30 free fermions in a decomino

· · A B ·
· C D E F
G H I J ·

A to J are unit squares. Spinless fermions fill the lowest 30 levels λₙ of the continuum −∇² in their union, which has hard walls. Bound each level and the total energy. Do these levels obey Pólya's conjecture?

Bounds are rounded outwards (lower ones down, upper ones up), and the levels' ratios to Pólya's bound are rounded down. Gaps and percentages come from the printed bounds.

With area 10, the Li–Yau bound on the sum is 2π×30²/10 ≥ 565.4. Cutting the region into rectangles, and freeing each side that isn't entirely wall, lowers every level. A rectangle's levels are π² times the sum of (half-waves/length)² along x and y:

piece | size | hard on | levels/π²
AB | 2×1 | left, right, top | (1/2)² + (1/2)² = 1/2; 1 + (1/2)² = 5/4; (1/2)² + (3/2)² = 5/2; (3/2)² + (1/2)² = 5/2; 1 + (3/2)² = 13/4; too high: 2² + (1/2)² = 17/4
CDEHIJ | 3×2 | bottom | 0 + (1/4)² = 1/16; (1/3)² + (1/4)² = 25/144; (2/3)² + (1/4)² = 73/144; 0 + (3/4)² = 9/16; (1/3)² + (3/4)² = 97/144; (2/3)² + (3/4)² = 145/144; 1 + (1/4)² = 17/16; 0 + (5/4)² = 25/16; 1 + (3/4)² = 25/16; (1/3)² + (5/4)² = 241/144; (4/3)² + (1/4)² = 265/144; (2/3)² + (5/4)² = 289/144; (4/3)² + (3/4)² = 337/144; 1 + (5/4)² = 41/16; (5/3)² + (1/4)² = 409/144; 0 + (7/4)² = 49/16; (1/3)² + (7/4)² = 457/144; (4/3)² + (5/4)² = 481/144; (5/3)² + (3/4)² = 481/144; (2/3)² + (7/4)² = 505/144; 1 + (7/4)² = 65/16; 2² + (1/4)² = 65/16; too high: (5/3)² + (5/4)² = 625/144
F | 1×1 | right, bottom, top | (1/2)² + 1 = 5/4; (3/2)² + 1 = 13/4; too high: (1/2)² + 2² = 17/4
G | 1×1 | left, bottom, top | (1/2)² + 1 = 5/4; (3/2)² + 1 = 13/4; too high: (1/2)² + 2² = 17/4

Hard partitions raise every level:

piece | size | levels/π²
ABDEIJ | 2×3 | (1/2)² + (1/3)² = 13/36; (1/2)² + (2/3)² = 25/36; 1 + (1/3)² = 10/9; (1/2)² + 1 = 5/4; 1 + (2/3)² = 13/9; 1 + 1 = 2; (1/2)² + (4/3)² = 73/36; (3/2)² + (1/3)² = 85/36; (3/2)² + (2/3)² = 97/36; 1 + (4/3)² = 25/9; (1/2)² + (5/3)² = 109/36; (3/2)² + 1 = 13/4; 1 + (5/3)² = 34/9; (3/2)² + (4/3)² = 145/36; 2² + (1/3)² = 37/9; (1/2)² + 2² = 17/4; 2² + (2/3)² = 40/9; 1 + 2² = 5; 2² + 1 = 5; too high: (3/2)² + (5/3)² = 181/36
CH | 1×2 | 1 + (1/2)² = 5/4; 1 + 1 = 2; 1 + (3/2)² = 13/4; 2² + (1/2)² = 17/4; 1 + 2² = 5; 2² + 1 = 5; too high: 2² + (3/2)² = 25/4
F, G | 1×1 | 1 + 1 = 2; 1 + 2² = 5; 2² + 1 = 5; too high: 2² + 2² = 8

Crouzeix–Raviart levels μₙ on triangles of diameter at most h give 1/λₙ ≤ 1/μₙ + (0.1893h)² (Liu). This proves λ₃₄ ≥ 52.6, which lets the Lehmann–Goerisch method turn 33 piecewise polynomial Ritz functions into lower bounds. Level by level, there are four lower bounds and two upper ones:

n | ≥ cut | ≥ enclosing 5×3 box | ≥ Liu | ≥ Lehmann | ≤ Ritz | ≤ partitioned
1 | 0.61 | 1.49 | 2.55 | 2.5689 | 2.5690 | 3.57
2 | 1.71 | 2.67 | 5.17 | 5.1984 | 5.1986 | 6.86
3 | 4.93 | 4.64 | 6.89 | 6.9315 | 6.9316 | 10.97
4 | 5.00 | 4.78 | 8.99 | 9.0783 | 9.0784 | 12.34
5 | 5.55 | 5.96 | 10.82 | 10.8914 | 10.8915 | 12.34
6 | 6.64 | 7.41 | 12.29 | 12.3855 | 12.3856 | 14.26
7 | 9.93 | 7.93 | 13.26 | 13.3414 | 13.3415 | 19.74
8 | 10.48 | 10.26 | 14.52 | 14.6349 | 14.6351 | 19.74
9 | 12.33 | 10.70 | 16.01 | 16.1160 | 16.1161 | 19.74
10 | 12.33 | 10.96 | 19.30 | 19.4928 | 19.4929 | 19.74
11 | 12.33 | 11.44 | 19.31 | 19.4944 | 19.4945 | 20.02
12 | 15.42 | 13.42 | 19.60 | 19.7392 | 19.7393 | 23.31
13 | 15.42 | 14.25 | 22.52 | 22.7645 | 22.7647 | 26.60
14 | 16.51 | 15.30 | 23.98 | 24.2604 | 24.2606 | 27.42
15 | 18.16 | 16.18 | 26.67 | 27.0470 | 27.0472 | 29.89
16 | 19.80 | 17.94 | 27.20 | 27.5307 | 27.5309 | 32.08
17 | 23.09 | 18.59 | 28.50 | 28.8420 | 28.8424 | 32.08
18 | 24.67 | 19.12 | 29.01 | 29.3874 | 29.3877 | 37.29
19 | 24.67 | 19.73 | 30.05 | 30.4638 | 30.4642 | 39.76
20 | 25.29 | 20.44 | 33.92 | 34.4091 | 34.4100 | 40.58
21 | 28.03 | 21.09 | 35.42 | 36.0455 | 36.0469 | 41.95
22 | 30.22 | 23.73 | 36.20 | 36.7920 | 36.7934 | 41.95
23 | 31.32 | 23.86 | 37.83 | 38.4541 | 38.4561 | 43.87
24 | 32.07 | 24.08 | 39.45 | 40.2562 | 40.2587 | 49.35
25 | 32.07 | 26.36 | 40.35 | 41.1186 | 41.1212 | 49.35
26 | 32.07 | 27.41 | 41.58 | 42.4043 | 42.4087 | 49.35
27 | 32.96 | 27.81 | 42.48 | 43.3171 | 43.3203 | 49.35
28 | 32.96 | 28.99 | 43.25 | 44.0507 | 44.0576 | 49.35
29 | 34.61 | 29.21 | 45.24 | 46.1194 | 46.1262 | 49.35
30 | 40.09 | 29.65 | 46.38 | 47.2310 | 47.2460 | 49.35

Below, bracketing sums the cut and partitioned columns, and the finer Liu row and the last row sum theirs. The other rows are separate runs. Rows with a polynomial degree use Lehmann–Goerisch and Ritz, on meshes that are plain or graded towards the re-entrant corners. Liu's totals are compared with the last upper bound.

method | size | total ≥ | total ≤ | gap/upper | time
bracketing | 4 and 4 pieces | 591 | 922 | 36% | –
Liu, h = 0.35 | 448 edges | 645.0 | – | 18% | 0.1 s
Liu, h = 0.088 | 7552 edges | 778.7 | – | 1.5% | 1.9 s
degree 2 | 129 functions | no bound, as Ritz value 33 is 60.98 | 853.0 | – | 10 ms
degree 3 | 313 functions | 742 | 798 | 7.0% | 50 ms
degree 3, graded | 721 functions | 758 | 795 | 4.7% | 0.1 s
degree 5, graded | 3241 functions | 790.366 | 790.417 | 0.0065% | 0.4 s

Pólya's λₙ ≥ 4πn/10 holds for all 30: in order, the levels are at least 2.04, 2.06, 1.83, 1.80, 1.73, 1.64, 1.51, 1.45, 1.42, 1.55, 1.41, 1.30, 1.39, 1.37, 1.43, 1.36, 1.35, 1.29, 1.27, 1.36, 1.36, 1.33, 1.33, 1.33, 1.30, 1.29, 1.27, 1.25, 1.26, 1.25 times as high. Summed, it would give 584.3, or 74% of the last upper bound.